Sums of squares for the Ising chain with a Dzyaloshinskii–Moriya term

Each site n ∈ ℤ has a spin ½, with Pauli matrices Xₙ, Yₙ, Zₙ, and

H = Σₙ [−XₙXₙ₊₁ + 0.75 ZₙXₙ₊₁ − 0.75 XₙZₙ₊₁ − 0.5 Zₙ].

Bound the ground-state energy per site, e, by writing H as a constant plus squares.

Bounds are rounded outwards (lower ones down, upper ones up), but values after ≈ are rounded to the nearest. Gaps come from the printed numbers.

Term by term, e ≥ −3. Anticommuting terms do better, with a term shared among its translates where that helps: (−X₁X₂ + 0.75Z₁X₂ − 0.5Z₂)² = 1.8125 and (−0.375X₁Z₂ − 0.375X₂Z₃)² = 0.28125, so e ≥ −√1.8125 − √0.28125 ≥ −1.877.

A square A†A has a nonnegative mean, and a Pauli string's lies in [−1, 1]. Write ≃ for equality once summed over translates.
A = 6 − 2Z₂ − 2X₁X₂ − 3X₁Z₂ − 2X₂X₃ + 3Z₂X₃ has A†A = 66 + 12X₁ − 24Z₂ − 12X₃ − 24X₁X₂ − 36X₁Z₂ − 24X₂X₃ + 36Z₂X₃ − 10X₁X₃ ≃ 66 − 24Z₁ − 48X₁X₂ − 36X₁Z₂ + 36Z₁X₂ − 10X₁X₃.
The summand of H is then ≃ (1/48) A†A − 11/8 + (5/24) X₁X₃, so e ≥ −11/8 − 5/24 = −19/12 ≈ −1.5833.

A better choice:
B = 5 − 2iY₁ − 2Z₂ − 4X₁Z₂ − X₂X₃ − 3X₂Z₃ has B†B = 59 + 16X₁ − 20Z₂ − 40X₁Z₂ − 16Z₁Z₂ − 10X₂X₃ − 30X₂Z₃ ≃ 59 + 16X₁ − 20Z₁ − 10X₁X₂ − 70X₁Z₂ − 16Z₁Z₂.
C = 5 + iY₁ − 2Z₂ − 3X₁X₂ − 2X₁Z₂ − 2X₂X₃ + 3Z₂X₃ has C†C = 56 + 8X₁ − 20Z₂ − 12X₃ − 30X₁X₂ − 20X₁Z₂ + 6Z₁X₂ + 4Z₁Z₂ − 20X₂X₃ + 30Z₂X₃ ≃ 56 − 4X₁ − 20Z₁ − 50X₁X₂ − 20X₁Z₂ + 36Z₁X₂ + 4Z₁Z₂.
The summand of H is then ≃ (1/210) B†B + (2/105) C†C − 283/210 − (1/42) Z₁ − (1/28) X₁Z₂ + (9/140) Z₁X₂, so e ≥ −283/210 − 1/42 − 1/28 − 9/140 = −103/70 ≈ −1.4714.

A better choice:
D = 10 − 3X₃ − 7iY₃ − iX₁Y₂ − 8X₂X₃ − 3iX₂Y₃ + 3Z₂X₃ + 9Z₃X₄ has D†D = 322 + 90X₂ − 18Z₂ − 60X₃ − 90Z₃ − 160X₂X₃ − 130X₂Z₃ + 60Z₂X₃ + 42Z₂Z₃ − 126X₃X₄ + 180Z₃X₄ − 6X₁X₂X₃ + 14X₁Y₂Y₃ − 16X₁Z₂X₃ − 54X₂X₃X₄ ≃ 322 + 30X₁ − 108Z₁ − 286X₁X₂ − 130X₁Z₂ + 240Z₁X₂ + 42Z₁Z₂ − 60X₁X₂X₃ + 14X₁Y₂Y₃ − 16X₁Z₂X₃.
E = 3X₂ + iY₂ + 2Z₂ − 3Z₃ + 2iX₁Y₂ − 2iY₁X₂ has E†E = 31 + 4X₁ + 4X₂ − 6Z₂ + 8X₁X₂ − 12X₁Z₂ + 8Y₁Y₂ − 8Z₁Z₂ − 18X₂Z₃ − 12Z₂Z₃ ≃ 31 + 8X₁ − 6Z₁ + 8X₁X₂ − 30X₁Z₂ + 8Y₁Y₂ − 20Z₁Z₂.
F = 4 + 10X₂ − 9Z₂ − 11X₃ − iY₃ − Z₃ + 9iX₁Y₂ − X₂X₃ − 2iX₂Y₃ + 4Z₂X₃ has F†F = 422 + 106X₂ − 160Z₂ − 178X₃ − 34Z₃ − 162X₁X₂ − 180X₁Z₂ − 224X₂X₃ − 66X₂Z₃ − 36Y₂Y₃ + 230Z₂X₃ + 26Z₂Z₃ + 72X₁X₂X₃ − 18X₁Y₂Y₃ + 18X₁Z₂X₃ ≃ 422 − 72X₁ − 194Z₁ − 386X₁X₂ − 246X₁Z₂ − 36Y₁Y₂ + 230Z₁X₂ + 26Z₁Z₂ + 72X₁X₂X₃ − 18X₁Y₂Y₃ + 18X₁Z₂X₃.
The summand of H is then ≃ 0.00172 D†D + 0.0058 E†E + 0.00143 F†F − 1.3371 + 0.00496 X₁ − 0.00202 Z₁ − 0.0025 X₁X₂ − 0.00062 X₁Z₂ + 0.00508 Y₁Y₂ + 0.0083 Z₁X₂ + 0.00658 Z₁Z₂ + 0.00024 X₁X₂X₃ + 0.00166 X₁Y₂Y₃ + 0.00178 X₁Z₂X₃, so e ≥ −1.37084, after subtracting the sizes of the leftover strings.

Matrix-product states of bond dimension χ give e ≤ −1.174 (χ = 2), −1.210 (χ = 4), −1.214 (χ = 8) and −1.215 (χ = 16 to 32). From its unrounded means, the best has ⟨D†D⟩ = 19, ⟨E†E⟩ = 10.7 and ⟨F†F⟩ = 22.04. With their weights these contribute 0.033 + 0.062 + 0.032 = 0.127 to its excess of about 0.156 over −1.37084, and the leftover strings the rest. The best product state found has −1.063, which puts the correlation energy at about 0.152. Gaps to −1.215 below are fractions of that.

A semidefinite program finds the best squares built from all strings, of limited length, in a window of sites, with leftover terms of H bounded by their size:

most factors | most sites spanned | window | strings | e ≥ | gap | time
1 | 1 | 4 | 13 | −1.841 | 412% | 0.02 s
1 | 1 | 12 | 37 | −1.841 | 412% | 0.04 s
2 | 2 | 4 | 40 | −1.296 | 53% | 0.04 s
2 | 2 | 10 | 112 | −1.260 | 30% | 0.6 s
2 | 3 | 6 | 100 | −1.252 | 24% | 0.3 s
3 | 3 | 4 | 112 | −1.295 | 53% | 0.3 s
3 | 3 | 6 | 208 | −1.238 | 15% | 3 s
2 | 3 | 10 | 184 | −1.244 | 19% | 3 s

So −1.238 ≤ e ≤ −1.215. The lower bound comes from the row (3, 3, 6), by a separate certificate that is not printed. The row (2, 3, 6) falls from −1.252 to −1.264 when the squares may not use Xₙ anywhere, −1.254 without Zₙ, −1.254 without XₙXₙ₊₁, −1.253 without the identity, −1.253 without ZₙXₙ₊₁, −1.253 without XₙZₙ₊₁, −1.253 without YₙZₙ₊₁ and −1.253 without ZₙYₙ₊₁. Other strings, which it uses no more than these, were not tested.

uncertified mean | best row's optimum | trial state
XₙXₙ₊₁ | 0.418 | 0.466
ZₙXₙ₊₁ | −0.497 | −0.446
XₙZₙ₊₁ | 0.497 | 0.446
Zₙ | 0.149 | 0.160
Xₙ | 0.000 | 0.000
YₙYₙ₊₁ | −0.420 | −0.367
ZₙZₙ₊₁ | 0.383 | 0.339
XₙXₙ₊₁Xₙ₊₂ | 0.000 | 0.000
XₙYₙ₊₁Yₙ₊₂ | 0.087 | 0.064